The spinless Salpeter equation for a particle of mass 1 in a half-screened charge

In the continuum in three dimensions (ħ = c = 1), H = √(p² + 1) + V(r), with V = −0.175(1 + e^(−r))/r. Bound the lowest level E for ℓ = 0, 1 and 2. Gaps are relative to the binding energy below 1.

Bounds are rounded outwards (lower ones down, upper ones up); those from the best φ have an extra margin of 10⁻⁸. Gaps and other percentages come from the printed numbers.

Two local substitutes for the root give lower bounds. One is Herbst's inequality, which in the sector ℓ is |p| ≥ C/r with C = 2Γ(ℓ/2 + 1)²/Γ(ℓ/2 + ½)². It's applied after √(p² + 1) ≥ s|p| + √(1 − s²) for any s in [0, 1]. The other uses that the square root is operator monotone: for any φ(r), 1 + p² ≥ M = 1 + φ′ + (2ℓ + 2)φ/r − φ², so H ≥ V + √M if M ≥ 0. From above, the root lies below each tangent (1 + p² + μ²)/(2μ), which gives a Schrödinger operator, and Ritz's method can take it exactly in momentum space. All bounds are proved in interval arithmetic. Brackets show the gap to the best bound on the other side.

For ℓ = 0, where the binding energy is about 0.0202 (uncertified):
- With C = 2/π and s = 0.55, V + 0.55C/r ≥ 0, with its minimum at r → ∞, and the mass adds about 0.83516, so E ≥ 0.835 (718%).
- φ = 0.29/r + 0.213r/√(0.25 + r²) gives M = 0.2059/r² + 1 + 0.51546/√(0.25 + r²) − 0.045369r²/(0.25 + r²) − 0.213r²/(0.25 + r²)^(3/2) and E ≥ 0.9760 (20%), tightest at r ≈ 9.6.
- φ = 0.16/r + 0.193r/√(0.25 + r²) + 0.142/(0.5 + r) gives M = 0.1344/r² + 1 + 0.51724/√(0.25 + r²) + 0.23856/(r(0.5 + r)) − 0.037249r²/(0.25 + r²) − 0.054812r/((0.5 + r)√(0.25 + r²)) − 0.162164/(0.5 + r)² − 0.193r²/(0.25 + r²)^(3/2) and E ≥ 0.9780 (9.7%), tightest at r ≈ 5.4.
- φ = 0.145/r + 0.1873r/√(0.25 + r²) + 0.169/(0.5 + r) + 0.0187r/√(400 + r²) gives E ≥ 0.9782 (8.7%), tightest at r ≈ 1.4, 6.0 and 49.
- The best φ solves a Klein–Gordon problem: a validated node count shows 1 + p² ≥ max(0.9785 − V, 0)², so E ≥ 0.9785 (7.2%).
- The nonrelativistic tangent μ = 1 adds 1 to the level of p²/2 + V, at most −0.01809, so E ≤ 0.9820 (17%).
- The tangent μ = 1.024 adds about 1.00028 to the level of p²/2.048 + V, at most −0.01864, so E ≤ 0.9817 (16%).
- The radial function e^(−0.24r) has ⟨V⟩ = −31773/684500 ≈ −0.04642 and ⟨p²⟩ = 0.0576, so Jensen's inequality would put its kinetic term below 1.02840. Its momentum density, ∝ p²/(p² + 0.0576)⁴, gives about 1.02750, so E ≤ 0.9811 (13%).
- Polynomials of 4, 6 and 8 terms times e^(−0.5r) give E ≤ 0.980621, 0.980053 and 0.979956 (1.4 s).
So 0.9785 ≤ E ≤ 0.979956, a gap of 7.2%. The last Ritz step gained 6.7% of that.

For ℓ = 1, where the binding energy is about 0.00385 (uncertified):
- With C = π/2 and s = 0.23, V + 0.23C/r ≥ 0, with its minimum at r → ∞, and the mass adds about 0.973191, so E ≥ 0.9731 (599%).
- φ = 1.5/r gives M = 2.25/r² + 1 and E ≥ 0.99317 (77%), tightest at r ≈ 13.
- φ = 0.121/r + 0.0874r/(1 + r) gives M = 0.348359/r² + 1 + 0.4158492/(1 + r) − 0.0874r/(1 + r)² − 0.00763876r²/(1 + r)² and E ≥ 0.996123 (0.71%), tightest at r ≈ 26.
- φ = 0.09741/r + 0.087686r/(1 + r) + 0.0419r e^(−r) gives M = 0.2827412919/r² + 1 + 0.42134701348/(1 + r) − 0.087686r/(1 + r)² − 0.007688834596r²/(1 + r)² + 0.201337042e^(−r) − 0.0419r e^(−r) − 0.0073480868r²e^(−r)/(1 + r) − 0.00175561r²e^(−2r) and E ≥ 0.9961480 (0.066%), tightest at r ≈ 5.0, 21 and ∞.
- The best φ gives E ≥ 0.99615028 (0.0064%).
- The nonrelativistic tangent μ = 1 adds 1 to the level of p²/2 + V, at most −0.003831998, so E ≤ 0.99616801 (0.46%).
- The tangent μ = 1.0039 adds about 1.0000075755 to the level of p²/2.0078 + V, at most −0.0038469950, so E ≤ 0.99616059 (0.27%).
- The radial function r e^(−0.088r) has ⟨V⟩ ≈ −0.007703863 and ⟨p²⟩ = 0.007744, so Jensen's inequality would put its kinetic term below 1.003864533. Its momentum density, ∝ p⁴/(p² + 0.007744)⁶, gives about 1.003854977, so E ≤ 0.99615112 (0.022%).
- Polynomials of 4, 6 and 8 terms times r e^(−0.12r) give E ≤ 0.996150951, 0.996150582 and 0.996150526 (1.5 s).
So 0.99615028 ≤ E ≤ 0.996150526, a gap of 0.0064%. The last Ritz step gained 23% of that.

For ℓ = 2, where the binding energy is about 0.00170 (uncertified):
- With C = 8/π and s = 0.14, V + 0.14C/r ≥ 0, with its minimum at r → ∞, and the mass adds about 0.990152, so E ≥ 0.99015 (479%).
- φ = 2.5/r gives M = 6.25/r² + 1 and E ≥ 0.99754 (44%), tightest at r ≈ 36.
- φ = 0.12/r + 0.05837r/(2 + r) gives M = 0.5856/r² + 1 + 0.3945812/(2 + r) − 0.05837r/(2 + r)² − 0.0034070569r²/(2 + r)² and E ≥ 0.9982948 (0.070%), tightest at r ≈ 44.
- φ = 0.0971/r + 0.04563r/(2 + r) + 0.0127243r/√(25 + r²) gives M = 0.47607159/r² + 1 + 0.08659904094/√(25 + r²) + 0.310548654/(2 + r) − 0.00016190781049r²/(25 + r²) − 0.001161219618r²/((2 + r)√(25 + r²)) − 0.04563r/(2 + r)² − 0.0020820969r²/(2 + r)² − 0.0127243r²/(25 + r²)^(3/2) and E ≥ 0.998295932 (0.0038%), tightest at r ≈ 44 and ∞.
- The best φ gives E ≥ 0.998295985 (0.00068%).
- The nonrelativistic tangent μ = 1 adds 1 to the level of p²/2 + V, at most −0.0017013930, so E ≤ 0.998298607 (0.15%).
- The tangent μ = 1.0017 adds about 1.0000014425 to the level of p²/2.0034 + V, at most −0.0017042850, so E ≤ 0.998297158 (0.069%).
- The radial function r² e^(−0.059r) has ⟨V⟩ ≈ −0.0034416714 and ⟨p²⟩ = 0.003481, so Jensen's inequality would put its kinetic term below 1.0017389880. Its momentum density, ∝ p⁶/(p² + 0.003481)⁸, gives about 1.0017377906, so E ≤ 0.998296120 (0.0079%).
- Polynomials of 4, 6 and 8 terms times r² e^(−0.08r) give E ≤ 0.99829616796, 0.99829599740 and 0.99829599651 (1.2 s).
So 0.998295985 ≤ E ≤ 0.99829599651, a gap of 0.00068%. The last Ritz step gained 7.7% of that.

The step from ℓ = 0 to ℓ = 1 is therefore between 0.0161 and 0.0177.